# Turning a rounded numerical certificate into a proof: 2 electrons in 4 orbitals of NF²⁺ at 1.25 Å

NF²⁺, with its nuclei 1.25 Å apart along z. We keep 2 electrons in 4 localized RHF/cc-pVDZ orbitals, and freeze the other 12. Filled in the mean field: 1 = σ(N–F). Empty: 2 = πx*(N–F), 3 = πy*(N–F), 4 = σ*(N–F).

H = Σ h_pq E_pq + ½ Σ (pq|rs) (E_pq E_rs − δ_qr E_ps), where E_pq = a†_p↑ a_q↑ + a†_p↓ a_q↓. It is defined by these rounded integrals, in units of 10 millihartree, with h_pq = h_qp and (pq|rs) = (qp|rs) = (rs|pq). Any others are zero.
h11 = −320, h22 = −207, h33 = −207, h44 = −187, h14 = 8
(11|11) = 95, (11|22) = 60, (11|33) = 60, (11|44) = 80, (22|22) = 67, (22|33) = 61, (22|44) = 60, (33|33) = 67, (33|44) = 60, (44|44) = 75
(12|12) = 2, (13|13) = 2, (14|14) = 23, (23|23) = 3, (24|24) = 4, (34|34) = 4
(11|14) = −8, (22|14) = 8, (33|14) = 8, (44|14) = −3
(12|24) = 2, (13|34) = 2

Proved bounds are rounded outwards, and the gaps between them come from the printed numbers. Means, estimates and other approximate numbers below are rounded one at a time, so a list of them can miss its exact total in the last digit, and one that shows as zero may just be small.

Let E be the lowest energy of 2 electrons with total spin 0. A numerical solver can find a sum of squares that nearly equals H − L, but its output is inexact, so it proves nothing as it stands. The aim is to repair it while giving up as little of L as possible. We keep very few digits here, so that the cost of each step shows.

## A trial state

H is small enough to diagonalize numerically, so we use the ground state and its energy to choose a short trial state, allowing up to nine configurations and 30 determinants in all. For an upper bound, mix these configurations, where |2000⟩ means a†_1↑ a†_1↓ acting on the vacuum, and so on:
φ1 = |2000⟩
φ2 = |0002⟩
The determinant |2000⟩ has the energy −2·320 + 95 = −545. By the Slater–Condon rules, the lower triangle of ⟨φi|H + 545|φj⟩ is
φ1: 0
φ2: 23, 246
Take ψ = 100 φ1 − 9 φ2. Then ⟨ψ|H + 545|ψ⟩ = −21474 and ⟨ψ|ψ⟩ = 10081, so E ≤ −545 − 21474/10081 ≤ −547.13.

## The solver's answer

Let e_pqrs = E_pq E_rs − δ_qr E_ps, n_p = E_pp and T_pq = E_pq + E_qp, with numbers in place of subscripts, as in e1123, let N count the electrons, and let S² be the square of their total spin. P_pp = a_p↓ a_p↑ and P_pq = a_q↓ a_p↑ + a_p↓ a_q↑ remove singlet pairs. R_pq = (√2 a_q↑ a_p↑, a_q↓ a_p↑ + a_q↑ a_p↓, √2 a_q↓ a_p↓) removes a triplet pair. S_pq = ½ a_p† σ a_q, with σ the Pauli matrices, is a spin vector. Products of vectors are summed over their components. We give the solver a small penalty, refined over three runs, that favours using fewer operators. Here we let the solver use only one-electron operators and the P and R. The solver says that H − L ≈ Σ G_XY X†Y + Z, with L = −547.16, where
Z = (N − 2)(−273.6 + 54 n1 + 32.6 n2 + 32.6 n3 + 41.3 n4 − 5.3 T14) + 8.5 S²
vanishes on the states in question. G should be positive semidefinite, which would make the first part a sum of squares. It has these blocks, shown by their lower triangles.

Block 1:
P11: 0.1
P22: 1.1, 14.5
P33: 1.1, 14.5, 14.5
P44: 0.6, 8.8, 8.8, 5.3
P14: 0, 0.4, 0.4, 0.2, 0

Block 2:
R14: 22.8

Block 3:
n1: 0
E14: −0.2, 70.6
E41: 0, 6.5, 0.6
n4: 0, 0.4, 0, 0

Block 4:
E12: 21.7
E21: 0.2, 0
E24: 0.4, 0, 0.1
E42: −4.7, 0, −1.3, 17.3

Block 5:
E13: 21.7
E31: 0.2, 0
E34: 0.4, 0, 0.1
E43: −4.7, 0, −1.3, 17.3

Block 6:
E23: 5.8
E32: −5.8, 5.8

Block 7:
S11: 0.2
S14: 3.6, 67.3
S22: 0, −0.1, 0
S33: 0, −0.1, 0, 0
S41: −0.3, −6.2, 0, 0, 0.6
S44: −0.1, −2.5, 0, 0, 0.2, 0.1

Block 8:
S12: 44.7
S21: −0.4, 0
S24: −2, 0, 0.1
S42: −26.7, 0.2, 1.4, 19.3

Block 9:
S13: 44.7
S31: −0.4, 0
S34: −2, 0, 0.1
S43: −26.7, 0.2, 1.4, 19.3

## What is wrong with it

First, the identity isn't exact. To find the error ε = H − L − Z − Σ G X†Y, put everything in normal order, using
P_pr†P_qs = e_pqrs + e_psrq, halved for each P with two equal indices
R_pr†R_qs = e_pqrs − e_psrq
E_qp†E_rs = e_pqrs + δ_qr E_ps
S_qp†S_rs = ¾ δ_qr E_ps − ¼ e_pqrs − ½ e_psrq
An operator and its adjoint have the same mean in a real state, so we count them together. For example, here are a few coefficients in H, less those in Z and in each block that has them:
e1221: 2 + 8.5 − 21.7 + 11.175 = −0.025
e1242: 4 − 0.8 − 0.8 − 2.7 = −0.3
e1444: −6 + 10.6 − 0.4 − 0.8 − 3.45 = −0.05
e2442: 4 + 8.5 − 17.4 + 4.85 = −0.05
e3443: 4 + 8.5 − 17.4 + 4.85 = −0.05
Altogether,
ε = −0.04 + 0.025 E11 + 0.1 E14 + 0.025 E22 + 0.025 E33 + 0.025 E44 − 0.025 e1111 − 0.05 e1114 + 0.05 e1144 − 0.1 e1212 − 0.025 e1221 − 0.05 e1224 − 0.3 e1242 − 0.1 e1313 − 0.025 e1331 − 0.05 e1334 − 0.3 e1343 + 0.1 e1414 − 0.15 e1422 − 0.15 e1433 − 0.025 e1441 − 0.05 e1444 + 0.025 e2222 + 0.05 e2233 + 0.05 e2244 + 0.1 e2323 − 0.1 e2332 − 0.1 e2424 − 0.05 e2442 + 0.025 e3333 + 0.05 e3344 − 0.1 e3434 − 0.05 e3443

Second, an optimal G has eigenvalues at zero, and rounding pushes some of them below it. The blocks' lowest eigenvalues, rounded down and checked exactly, are −0.101, 22.8, −0.042, −0.003, −0.003, 0, −0.054, −0.019 and −0.019.

## The crudest repair

The mean of each E is at most 2 in size, and that of each e at most 4. Adding up the sizes of the coefficients gives ε ≥ −0.04 − 2·0.2 − 4·2.25 = −9.44. A block whose lowest eigenvalue is −η is at least −η Σ X†X, and each X†X is at most its largest eigenvalue:
block 1: Σ X†X ≤ 1 + 1 + 1 + 1 + 2 = 6
block 3: Σ X†X ≤ 4 + 2 + 2 + 4 = 12
block 4: Σ X†X ≤ 2 + 2 + 2 + 2 = 8
block 5: Σ X†X ≤ 2 + 2 + 2 + 2 = 8
block 7: Σ X†X ≤ 0.75 + 1.5 + 0.75 + 0.75 + 1.5 + 0.75 = 6
block 8: Σ X†X ≤ 1.5 + 1.5 + 1.5 + 1.5 = 6
block 9: Σ X†X ≤ 1.5 + 1.5 + 1.5 + 1.5 = 6
So E ≥ −547.16 − 9.44 − 6·0.101 − 12·0.042 − 8·0.003 − 8·0.003 − 6·0.054 − 6·0.019 − 6·0.019 = −558.31.

## Using the number of pairs

That allows every term of ε to be as bad as the limits of 2 and 4 permit, all at once, although its mean in ψ is only about −0.06. A better way is to treat ε like a Hamiltonian. For a fixed number of particles it is a constant plus a sum over pairs, with its one-particle part shared among each particle's partners. So it is at least that constant, plus the number of singlet pairs times the lowest singlet eigenvalue of that two-particle matrix, and the same for triplets. Here the electrons form 1 singlet and 0 triplet pairs, and the 6 holes 6 and 9. With the eigenvalues rounded down,
by electrons, ε ≥ −0.04 − 0.198 = −0.238
by holes, ε ≥ 1.56 − 6·0.397 − 9·0.095 = −1.677

The same method applies to the sum of the terms −η Σ X†X, whose mean in ψ is about −0.50. By electrons, it is at least −0.604. By holes, it is at least −0.942 − 6·0.137 + 9·0.01 = −1.674. So E ≥ −547.16 − 0.238 − 0.604 = −548.002.

## Letting the pair blocks absorb the errors

An error only matters in the directions where G is nearly zero. Elsewhere G can absorb it for nothing. The blocks of P and R are themselves a two-particle matrix for electrons, and those of their adjoints are one for holes. So add ε, and the terms −η Σ X†X of all the other blocks, to one of these before taking its lowest eigenvalues.
With blocks 1 and 2, by electrons, the sum is at least −0.04 − 0.438 = −0.478.
So E ≥ −547.16 − 0.478 = −547.638.

## Raising only the cheap diagonal entries

Adding η to every diagonal entry of a block costs η times the mean of Σ X†X. It may be cheaper to raise only the entries that its negative directions need, and among those to prefer an X†X with a small mean in ψ.
In block 3 the means are about 3.97, 0.02, 1.98 and 0.03. Adding 0.02 for n1, 0.04 for E41 and 0.14 for n4 makes it positive.
In block 4 the means are about 0.00, 1.98, 0.02 and 0.00. Adding 0.01 for E21 makes it positive.
In block 5 the means are about 0.00, 1.98, 0.02 and 0.00. Adding 0.01 for E31 makes it positive.
In block 7 the means are about 0.00, 0.01, 0.00, 0.00, 1.49 and 0.00. Adding 0.13 for S11, 0.04 for S22, 0.04 for S33 and 0.12 for S44 makes it positive.
In block 8 the means are about 0.00, 1.49, 0.01 and 0.00. Adding 0.01 for S21 and 0.06 for S24 makes it positive.
In block 9 the means are about 0.00, 1.49, 0.01 and 0.00. Adding 0.01 for S31 and 0.06 for S34 makes it positive.
With these in place of the terms in η, the sum by electrons is at least −0.04 − 0.604 = −0.644. So E ≥ −547.16 − 0.644 = −547.804.

## Writing out the squares instead

Another way to make a block positive is to write it as explicit squares. Complete the square on its largest diagonal entry, round the coefficients, and repeat until only rounding errors are left. Squares are positive however they are rounded, and what is left of the block joins ε.
block 3: 70.6|E14 + 0.09 E41 + 0.01 n4|²
block 4: 21.7|E12 + 0.01 E21 + 0.02 E24 − 0.22 E42|² + 16.2|E42 − 0.07 E24|²
block 5: 21.7|E13 + 0.01 E31 + 0.02 E34 − 0.22 E43|² + 16.2|E43 − 0.07 E34|²
block 7: 67.3|S14 + 0.05 S11 − 0.09 S41 − 0.04 S44|²
block 8: 44.7|S12 − 0.01 S21 − 0.04 S24 − 0.6 S42|² + 3.21|S42 − 0.02 S21 + 0.1 S24|²
block 9: 44.7|S13 − 0.01 S31 − 0.04 S34 − 0.6 S43|² + 3.21|S43 − 0.02 S31 + 0.1 S34|²
With no terms in η, the sum by electrons is then at least −0.04 − 0.716 = −0.756. So E ≥ −547.16 − 0.756 = −547.916.

## What each repair costs

| repair | loss from L, in millihartree |
| --- | --- |
| adding up the sizes | 112 |
| counting pairs | 8.42 |
| absorbing the errors | 4.78 |
| raising only the cheap entries | 6.44 |
| writing out the squares | 7.56 |

## Result

So, rounding outwards, −547.64 ≤ E ≤ −547.13 is proved for this Hamiltonian. The window is 0.51 wide (about 5.1 millihartree). Diagonalizing in floating point gives E ≈ −547.16, which isn't part of the proof.

# The same method for one N–F σ bond and two empty orbitals of NF²⁺ at 1.45 Å

NF²⁺, with its nuclei 1.45 Å apart along z. We keep 2 electrons in 4 localized RHF/cc-pVDZ orbitals, and freeze the other 12. Filled in the mean field: 1 = σ(N–F). Empty: 2 = px(N), 3 = py(N), 4 = σ*(N–F).

H = Σ h_pq E_pq + ½ Σ (pq|rs) (E_pq E_rs − δ_qr E_ps), where E_pq = a†_p↑ a_q↑ + a†_p↓ a_q↓. It is defined by these rounded integrals, in units of 10 millihartree, with h_pq = h_qp and (pq|rs) = (qp|rs) = (rs|pq). Any others are zero.
h11 = −263, h22 = −203, h33 = −203, h44 = −186
(11|11) = 78, (11|22) = 57, (11|33) = 57, (11|44) = 71, (22|22) = 69, (22|33) = 62, (22|44) = 53, (33|33) = 69, (33|44) = 53, (44|44) = 72
(12|12) = 3, (13|13) = 3, (14|14) = 24, (23|23) = 3, (24|24) = 3, (34|34) = 3
(22|14) = 13, (33|14) = 13, (44|14) = −8
(12|24) = 2, (13|34) = 2

Let E be the lowest energy of 2 electrons with total spin 0.

## A trial state

H is small enough to diagonalize numerically, so we use the ground state and its energy to choose a short trial state, allowing up to nine configurations and 30 determinants in all. For an upper bound, mix these configurations, where |2000⟩ means a†_1↑ a†_1↓ acting on the vacuum, and so on:
φ1 = |2000⟩
φ2 = |0002⟩
φ3 = |0200⟩ + |0020⟩
The determinant |2000⟩ has the energy −2·263 + 78 = −448. By the Slater–Condon rules, the lower triangle of ⟨φi|H + 448|φj⟩ is
φ1: 0
φ2: 24, 148
φ3: 6, 6, 228
Take ψ = 50 φ1 − 8 φ2 − φ3. Then ⟨ψ|H + 448|ψ⟩ = −10004 and ⟨ψ|ψ⟩ = 2566, so E ≤ −448 − 10004/2566 ≤ −451.89.

## The solver's answer

Here we let the solver use only one-electron operators and the P and R. The solver says that H − L ≈ Σ G_XY X†Y + Z, with L = −451.93, where
Z = (N − 2)(−226 + 38.8 n1 + 31 n2 + 31 n3 + 32.5 n4 − 0.6 T14) + 0.1 S²
vanishes on the states in question. G should be positive semidefinite, which would make the first part a sum of squares. It has these blocks, shown by their lower triangles.

Block 1:
P11: 0.4
P22: 1.7, 7.1
P33: 1.7, 6.1, 7.1
P44: 2.3, 8.9, 8.9, 12
P14: −0.1, −0.2, −0.2, −0.3, 0

Block 2:
R14: 15.4

Block 3:
n1: 0
E14: 0.6, 46.2
n2: 0, 1.7, 0.1
n3: 0, 1.7, 0.1, 0.1
E41: 0.1, 7.3, 0.3, 0.3, 1.2
n4: 0, −0.6, 0, 0, −0.1, 0

Block 4:
E12: 9.5
E21: 0.2, 0
E24: 0.5, 0, 0.1
E42: −4.2, −0.1, −1, 7.9

Block 5:
E13: 9.5
E31: 0.2, 0
E34: 0.5, 0, 0.1
E43: −4.2, −0.1, −1, 7.9

Block 6:
E23: 1.6
E32: −1.6, 1.6

Block 7:
S11: 0
S14: −0.1, 30.7
S22: 0, −1, 0
S33: 0, −1, 0, 0
S41: 0, −4.7, 0.2, 0.2, 0.7
S44: 0, 10, −0.3, −0.3, −1.5, 3.3

Block 8:
S12: 25.6
S21: −0.6, 0
S24: −2.9, 0.1, 0.3
S42: −23.1, 0.5, 2.6, 20.8

Block 9:
S13: 25.6
S31: −0.6, 0
S34: −2.9, 0.1, 0.3
S43: −23.1, 0.5, 2.6, 20.8

## What is wrong with it

First, the identity isn't exact.
For example, here are a few coefficients in H, less those in Z and in each block that has them:
e1224: 4 + 8.4 − 0.8 − 11.5 = 0.1
e1414: 24 − 2.3 − 14.6 − 7.05 = 0.05
e1433: 26 + 1.2 − 4 − 0.4 − 23 = −0.2
e2442: 3 + 0.1 − 8 − 0.3 + 5.275 = 0.075
e3443: 3 + 0.1 − 8 − 0.3 + 5.275 = 0.075
Altogether,
ε = −0.07 − 0.1 E14 + 0.025 E22 + 0.025 E33 + 0.075 E44 + 0.075 e1111 − 0.15 e1114 + 0.05 e1122 + 0.05 e1133 + 0.05 e1144 + 0.1 e1224 + 0.1 e1334 + 0.05 e1414 − 0.2 e1422 − 0.2 e1433 − 0.05 e1441 − 0.05 e1444 − 0.075 e2222 − 0.15 e2233 − 0.05 e2244 + 0.1 e2323 − 0.1 e2332 + 0.075 e2442 − 0.075 e3333 − 0.05 e3344 + 0.075 e3443 + 0.05 e4444

Second, an optimal G has eigenvalues at zero, and rounding pushes some of them below it. The blocks' lowest eigenvalues, rounded down and checked exactly, are −0.072, 15.4, −0.041, −0.032, −0.032, 0, −0.114, −0.061 and −0.061.

## The crudest repair

Adding up the sizes of the coefficients gives ε ≥ −0.07 − 2·0.225 − 4·1.925 = −8.22. A block whose lowest eigenvalue is −η is at least −η Σ X†X, and each X†X is at most its largest eigenvalue:
block 1: Σ X†X ≤ 1 + 1 + 1 + 1 + 2 = 6
block 3: Σ X†X ≤ 4 + 2 + 4 + 4 + 2 + 4 = 20
block 4: Σ X†X ≤ 2 + 2 + 2 + 2 = 8
block 5: Σ X†X ≤ 2 + 2 + 2 + 2 = 8
block 7: Σ X†X ≤ 0.75 + 1.5 + 0.75 + 0.75 + 1.5 + 0.75 = 6
block 8: Σ X†X ≤ 1.5 + 1.5 + 1.5 + 1.5 = 6
block 9: Σ X†X ≤ 1.5 + 1.5 + 1.5 + 1.5 = 6
So E ≥ −451.93 − 8.22 − 6·0.072 − 20·0.041 − 8·0.032 − 8·0.032 − 6·0.114 − 6·0.061 − 6·0.061 = −463.33.

## Using the number of pairs

That allows every term of ε to be as bad as the limits of 2 and 4 permit, all at once, although its mean in ψ is only about 0.07. A better way is to treat ε like a Hamiltonian. Here the electrons form 1 singlet and 0 triplet pairs, and the 6 holes 6 and 9. With the eigenvalues rounded down,
by electrons, ε ≥ −0.07 − 0.2 = −0.27
by holes, ε ≥ −0.27 − 6·0.19 − 9·0.046 = −1.824

The same method applies to the sum of the terms −η Σ X†X, whose mean in ψ is about −0.80. By electrons, it is at least −0.872. By holes, it is at least −1.088 − 6·0.096 − 9·0.019 = −1.835. So E ≥ −451.93 − 0.27 − 0.872 = −453.072.

## Letting the pair blocks absorb the errors

The blocks of P and R are themselves a two-particle matrix for electrons, and those of their adjoints are one for holes. So add ε, and the terms −η Σ X†X of all the other blocks, to one of these before taking its lowest eigenvalues.
With blocks 1 and 2, by electrons, the sum is at least −0.07 − 0.886 = −0.956.
So E ≥ −451.93 − 0.956 = −452.886.

## Raising only the cheap diagonal entries

In block 3 the means are about 3.90, 0.05, 0.00, 0.00, 1.95 and 0.10. Adding 0.03 for n1, 0.14 for n2, 0.14 for n3 and 0.09 for n4 makes it positive.
In block 4 the means are about 0.00, 1.95, 0.05 and 0.00. Adding 0.01 for E21 and 0.07 for E24 makes it positive.
In block 5 the means are about 0.00, 1.95, 0.05 and 0.00. Adding 0.01 for E31 and 0.07 for E34 makes it positive.
In block 7 the means are about 0.00, 0.04, 0.00, 0.00, 1.46 and 0.00. Adding 0.08 for S11, 0.19 for S22, 0.19 for S33, 0.07 for S41 and 0.04 for S44 makes it positive.
In block 8 the means are about 0.00, 1.46, 0.04 and 0.00. Adding 0.04 for S21, 0.11 for S24 and 0.17 for S42 makes it positive.
In block 9 the means are about 0.00, 1.46, 0.04 and 0.00. Adding 0.04 for S31, 0.11 for S34 and 0.17 for S43 makes it positive.
With these in place of the terms in η, the sum by electrons is at least −0.07 − 1.02 = −1.09. So E ≥ −451.93 − 1.09 = −453.02.

## Writing out the squares instead

block 3: 46.2|E14 + 0.01 n1 + 0.04 n2 + 0.04 n3 + 0.16 E41 − 0.01 n4|²
block 4: 9.5|E12 + 0.02 E21 + 0.05 E24 − 0.44 E42|² + 6.06|E42 − 0.13 E24|²
block 5: 9.5|E13 + 0.02 E31 + 0.05 E34 − 0.44 E43|² + 6.06|E43 − 0.13 E34|²
block 7: 30.7|S14 − 0.03 S22 − 0.03 S33 − 0.15 S41 + 0.33 S44|²
block 8: 25.6|S12 − 0.02 S21 − 0.11 S24 − 0.9 S42|²
block 9: 25.6|S13 − 0.02 S31 − 0.11 S34 − 0.9 S43|²
With no terms in η, the sum by electrons is then at least −0.07 − 0.229 = −0.299. So E ≥ −451.93 − 0.299 = −452.229.

## What each repair costs

| repair | loss from L, in millihartree |
| --- | --- |
| adding up the sizes | 114 |
| counting pairs | 11.4 |
| absorbing the errors | 9.56 |
| raising only the cheap entries | 10.9 |
| writing out the squares | 2.99 |

## Result

So, rounding outwards, −452.23 ≤ E ≤ −451.89 is proved for this Hamiltonian. The window is 0.34 wide (about 3.4 millihartree). Diagonalizing in floating point gives E ≈ −451.93, which isn't part of the proof.

# The same method for three empty orbitals and one lone pair of NF²⁺ at 2.40 Å

NF²⁺, with its nuclei 2.40 Å apart along z. We keep 2 electrons in 4 localized RHF/cc-pVDZ orbitals, and freeze the other 12. Filled in the mean field: 1 = pz(N). Empty: 2 = px(N), 3 = py(N), 4 = pz(F). Only the repulsion integrals that round to at least 20 millihartree in size are kept, and the mean field of the others is included in h.

H = Σ h_pq E_pq + ½ Σ (pq|rs) (E_pq E_rs − δ_qr E_ps), where E_pq = a†_p↑ a_q↑ + a†_p↓ a_q↓. It is defined by these rounded integrals, in units of 10 millihartree, with h_pq = h_qp and (pq|rs) = (qp|rs) = (rs|pq). Any others are zero.
h11 = −199, h22 = −196, h33 = −196, h44 = −134, h14 = −10
(11|11) = 73, (11|22) = 65, (11|33) = 65, (11|44) = 28, (22|22) = 73, (22|33) = 65, (22|44) = 24, (33|33) = 73, (33|44) = 24, (44|44) = 87
(12|12) = 4, (13|13) = 4, (14|14) = 5, (23|23) = 4
(11|14) = 10, (22|14) = 9, (33|14) = 9, (44|14) = −11

Let E be the lowest energy of 2 electrons with total spin 1.

## A trial state

H is small enough to diagonalize numerically, so we use the ground state and its energy to choose a short trial state, allowing up to nine configurations and 30 determinants in all. For an upper bound, mix these configurations, where |↑↑00⟩ means a†_1↑ a†_2↑ acting on the vacuum, and so on:
φ1 = |↑↑00⟩
φ2 = |0↑0↑⟩
The determinant |↑↑00⟩ has the energy −199 − 196 + 65 − 4 = −334. By the Slater–Condon rules, the lower triangle of ⟨φi|H + 334|φj⟩ is
φ1: 0
φ2: 1, 28
Take ψ = 20 φ1 − φ2. Then ⟨ψ|H + 334|ψ⟩ = −12 and ⟨ψ|ψ⟩ = 401, so E ≤ −334 − 12/401 ≤ −334.02.

## The solver's answer

Here we let the solver use only one-electron operators and the P and R. The solver says that H − L ≈ Σ G_XY X†Y + Z, with L = −334.04, where
Z = (N − 2)(−164.7 + 32.6 n1 + 31 n2 + 31 n3 − 12.4 n4 + 9.4 T14) − 2.3(S² − 2)
vanishes on the states in question. G should be positive semidefinite, which would make the first part a sum of squares. It has these blocks, shown by their lower triangles.

Block 1:
P11: 4.2
P22: 4, 7.3
P33: 4, 4, 7.3
P44: 4.7, 0, 0, 70.3
P14: 0.4, 0.2, 0.2, −15.5, 4.9

Block 2:
P12: 0.2
P24: −0.1, 0.1

Block 3:
P13: 0.2
P34: −0.1, 0.1

Block 4:
P23: 1.7

Block 5:
R12: 0
R24: 0.1, 2.4

Block 6:
R13: 0
R34: 0.1, 2.4

Block 7:
R14: 3.2

Block 8:
n1: 0
E14: 0.2, 0.9
n2: 0, −0.2, 0
n3: 0, −0.2, 0, 0
E41: 0, 0.2, 0, 0, 0
n4: −0.7, −4.2, 0.8, 0.8, −0.7, 19

Block 9:
E12: 1.4
E24: −0.2, 0

Block 10:
E13: 1.4
E34: −0.2, 0

## What is wrong with it

First, the identity isn't exact.
For example, here are a few coefficients in H, less those in Z and in each block that has them:
e1144: 28 − 21.35 − 4.9 − 3.2 + 1.4 = −0.05
e1221: 4 − 2.3 − 0.2 − 1.4 = 0.1
e1441: 5 − 2.3 − 4.9 + 3.2 − 0.9 = 0.1
e2244: 24 − 19.75 − 0.1 − 2.4 − 1.6 = 0.15
e3344: 24 − 19.75 − 0.1 − 2.4 − 1.6 = 0.15
Altogether,
ε = 0.04 + 0.025 E11 − 0.2 E14 + 0.025 E22 + 0.025 E33 + 0.125 E44 + 0.075 e1111 + 0.05 e1122 + 0.05 e1133 − 0.05 e1144 + 0.1 e1221 + 0.1 e1331 − 0.1 e1414 + 0.1 e1441 + 0.125 e2222 + 0.15 e2233 + 0.15 e2244 + 0.125 e3333 + 0.15 e3344 + 0.025 e4444

Second, an optimal G has eigenvalues at zero, and rounding pushes some of them below it. The blocks' lowest eigenvalues, rounded down and checked exactly, are −0.041, 0.038, 0.038, 1.7, −0.005, −0.005, 3.2, −0.156, −0.029 and −0.029.

## The crudest repair

Adding up the sizes of the coefficients gives ε ≥ 0.04 − 2·0.4 − 4·1.35 = −6.16. A block whose lowest eigenvalue is −η is at least −η Σ X†X, and each X†X is at most its largest eigenvalue:
block 1: Σ X†X ≤ 1 + 1 + 1 + 1 + 2 = 6
block 5: Σ X†X ≤ 6 + 6 = 12
block 6: Σ X†X ≤ 6 + 6 = 12
block 8: Σ X†X ≤ 4 + 2 + 4 + 4 + 2 + 4 = 20
block 9: Σ X†X ≤ 2 + 2 = 4
block 10: Σ X†X ≤ 2 + 2 = 4
So E ≥ −334.04 − 6.16 − 6·0.041 − 12·0.005 − 12·0.005 − 20·0.156 − 4·0.029 − 4·0.029 = −343.918.

## Using the number of pairs

That allows every term of ε to be as bad as the limits of 2 and 4 permit, all at once, although its mean in ψ is only about 0.03. A better way is to treat ε like a Hamiltonian. Here the electrons form 0 singlet and 1 triplet pairs, and the 6 holes 5 and 10. With the eigenvalues rounded down,
by electrons, ε ≥ 0.04 − 0.031 = 0.009
by holes, ε ≥ 2.54 − 5·0.216 − 10·0.26 = −1.14

The same method applies to the sum of the terms −η Σ X†X, whose mean in ψ is about −0.48. By electrons, it is at least −0.536. By holes, it is at least −2.862 − 5·0.236 + 10·0.194 = −2.102. So E ≥ −334.04 + 0.009 − 0.536 = −334.567.

## Letting the pair blocks absorb the errors

The blocks of P and R are themselves a two-particle matrix for electrons, and those of their adjoints are one for holes. So add ε, and the terms −η Σ X†X of all the other blocks, to one of these before taking its lowest eigenvalues.
With blocks 1, 2, 3, 4, 5, 6 and 7, by electrons, the sum is at least 0.04 − 0.486 = −0.446.
So E ≥ −334.04 − 0.446 = −334.486.

## Raising only the cheap diagonal entries

In block 8 the means are about 1.00, 0.00, 1.00, 0.00, 1.00 and 0.00. Adding 0.11 for n1, 0.37 for E14, 0.12 for n2, 0.32 for n3 and 0.11 for E41 makes it positive.
In block 9 the means are about 0.00 and 0.00. Adding 0.03 for E24 makes it positive.
In block 10 the means are about 0.00 and 0.00. Adding 0.03 for E34 makes it positive.
With these in place of the terms in η, the sum by electrons is at least 0.04 − 0.559 = −0.519. So E ≥ −334.04 − 0.519 = −334.559.

## Writing out the squares instead

block 8: 19|n4 − 0.04 n1 − 0.22 E14 + 0.04 n2 + 0.04 n3 − 0.04 E41|²
block 9: 1.4|E12 − 0.14 E24|²
block 10: 1.4|E13 − 0.14 E34|²
With no terms in η, the sum by electrons is then at least 0.04 − 0.039 = 0.001. So E ≥ −334.04 + 0.001 = −334.039.

## What each repair costs

| repair | loss from L, in millihartree |
| --- | --- |
| adding up the sizes | 98.8 |
| counting pairs | 5.27 |
| absorbing the errors | 4.46 |
| raising only the cheap entries | 5.19 |
| writing out the squares | −0.0100 |

## Result

So, rounding outwards, −334.04 ≤ E ≤ −334.02 is proved for this Hamiltonian. The window is 0.02 wide (about 0.20 millihartree). Diagonalizing in floating point gives E ≈ −334.04, which isn't part of the proof.